Delsarte–Yudin bounds for 26 particles on a circle with the double-Gaussian potential exp(−r²) − 0.5 exp(−3r²)

N = 26 classical particles lie on the unit circle in ℝ², and r is the chord between two. The energy E sums exp(−r²) − 0.5 exp(−3r²) over all 325 pairs, and E₀ is its minimum. Particles may coincide.

Bounds are rounded outwards (lower ones down, upper ones up). Gaps and the slack on the trial come from the printed bounds, and shares of the slack are rounded so that they add up.

Write exp(−r²) − 0.5 exp(−3r²) as f(t), with t = x·y = 1 − r²/2. For a pair at the angle θ put P_k(t) = cos kθ. By the addition theorem, each structure factor S_k = 1 + (1/13) Σ_pairs P_k(t) is a sum of squares. For h = Σ c_k P_k,
E = 338 c₀ − 13 h(1) + Σ_pairs (f − h) + 13 Σ_(k≥1) c_k S_k,
so E₀ ≥ 338 c₀ − 13 h(1) if h ≤ f and c₁, c₂, … ≥ 0. Numerically f = 0.225 + 0.278 P₁ + 0.0705 P₂ − 0.0172 P₃ − 0.0275 P₄ − 0.0171 P₅ − 0.00789 P₆ + … The negative P₃ term rules out h = f.

Linear programs find h, and interval arithmetic proves h ≤ f. The dual optimum (uncertified) gives a particle w partners at each contact point t, and its first negative S_k shows the least degree worth trying next.
degree | t (w) with w ≥ 0.01 | f(t) | lower bound | next S_k ≤ −0.002 (k ≤ 30) | seconds
1 | −0.04 (25) | 0.124 | 40.2 | S₂ = −24 | 0.07
2 | −1 (5.7), −0.112 (13.2), 1 (6.2) | 0.018, 0.108, 0.5 | 59.763 | S₅ = −5.5 | 0.03
5 | −0.976 (6.3), −0.064 (12.8), 1 (6) | 0.019, 0.118, 0.5 | 59.883 | S₆ = −3.2 | 0.05
6 | −1 (5.8), −0.721 (0.86), −0.026 (12.6), 1 (5.7) | 0.018, 0.032, 0.127, 0.5 | 59.951 | S₉ = −2.6 | 0.05
9 | −0.998 (6.2), −0.625 (0.43), −0.013 (12.7), 1 (5.6) | 0.018, 0.039, 0.131, 0.5 | 59.957 | S₁₀ = −1.4 | 0.06
12 | −1 (6.5), 0 (13), 1 (5.5) | 0.018, 0.134, 0.5 | 59.959 | – | 0.07

The best of 300 descents puts the particles on 4 sites, to within r = 0.02: 2 sites holding 7 and 2 sites holding 6. Pairs of sites lie at t = −0.997 (×2), −0.075 (×1), −0.001 (×2), 0.077 (×1). Its S_k start 0.020, 0.00058, 0.47, 25, 0.17, 0.0052. Its verified energy gives 59.959 ≤ E₀ ≤ 60.071. Random positions average 73.18, so the correlation energy (the amount that the upper bound saves) is 13.11. Relative to the correlation energy, the gap is 152% at degree 1, 2.3% at 2, 1.4% at 5, 0.92% at 6, 0.87% at 9 and 0.85% at 12.

A short certificate is exactly
h = 0.196598 + 0.23619 P₁ + 0.05999 P₂ + 0.00465 P₅ + 0.00256 P₆,
with h ≤ f proved on 13 subintervals. It has h(1) = 0.499988 against f(1) = 0.5, so E₀ ≥ 59.950. Its slack on the trial is 0.121. From unrounded values, the S_k supply 58.9% of that, including S₁ (50.0%) and S₅ (8.4%). The table shares out the rest, assigning the trial's pairs to the nearest local minimum of f − h.
t | P₁, P₂, P₅, P₆ | f | h | pairs | share of slack
−1 | −1, 1, −1, 1 | 0.018313 | 0.018308 | 84 | 3.5%
−0.72 | −0.72, 0.037, 0.769, −0.11 | 0.032048 | 0.032043 | 0 | 0%
−0.026 | −0.026, −0.999, −0.13, −0.988 | 0.127417 | 0.127416 | 169 | 36.9%
1 | 1, 1, 1, 1 | 0.500000 | 0.499988 | 72 | 0.7%

The same h gives E₀ ≥ 0.098299N² − 0.249994N for every N.
N | lower | trial's sites × occupancy | upper
24 | 50.62036 | 4×6 | 50.62832
25 | 55.1870 | 1×7 + 3×6 | 55.2870
26 | 59.950 | 2×7 + 2×6 | 60.071
27 | 64.9101 | 3×7 + 1×6 | 65.0023
28 | 70.0665 | 4×7 | 70.0775

Must particles come close? If all pairs have r ≥ r₀, h ≤ f is only needed there, and degree 30 gives E ≥ 59.988 for r₀ = 0.02 and E ≥ 60.139 for r₀ = 0.05. The last exceeds the upper bound, so every ground state has a pair with r < 0.05.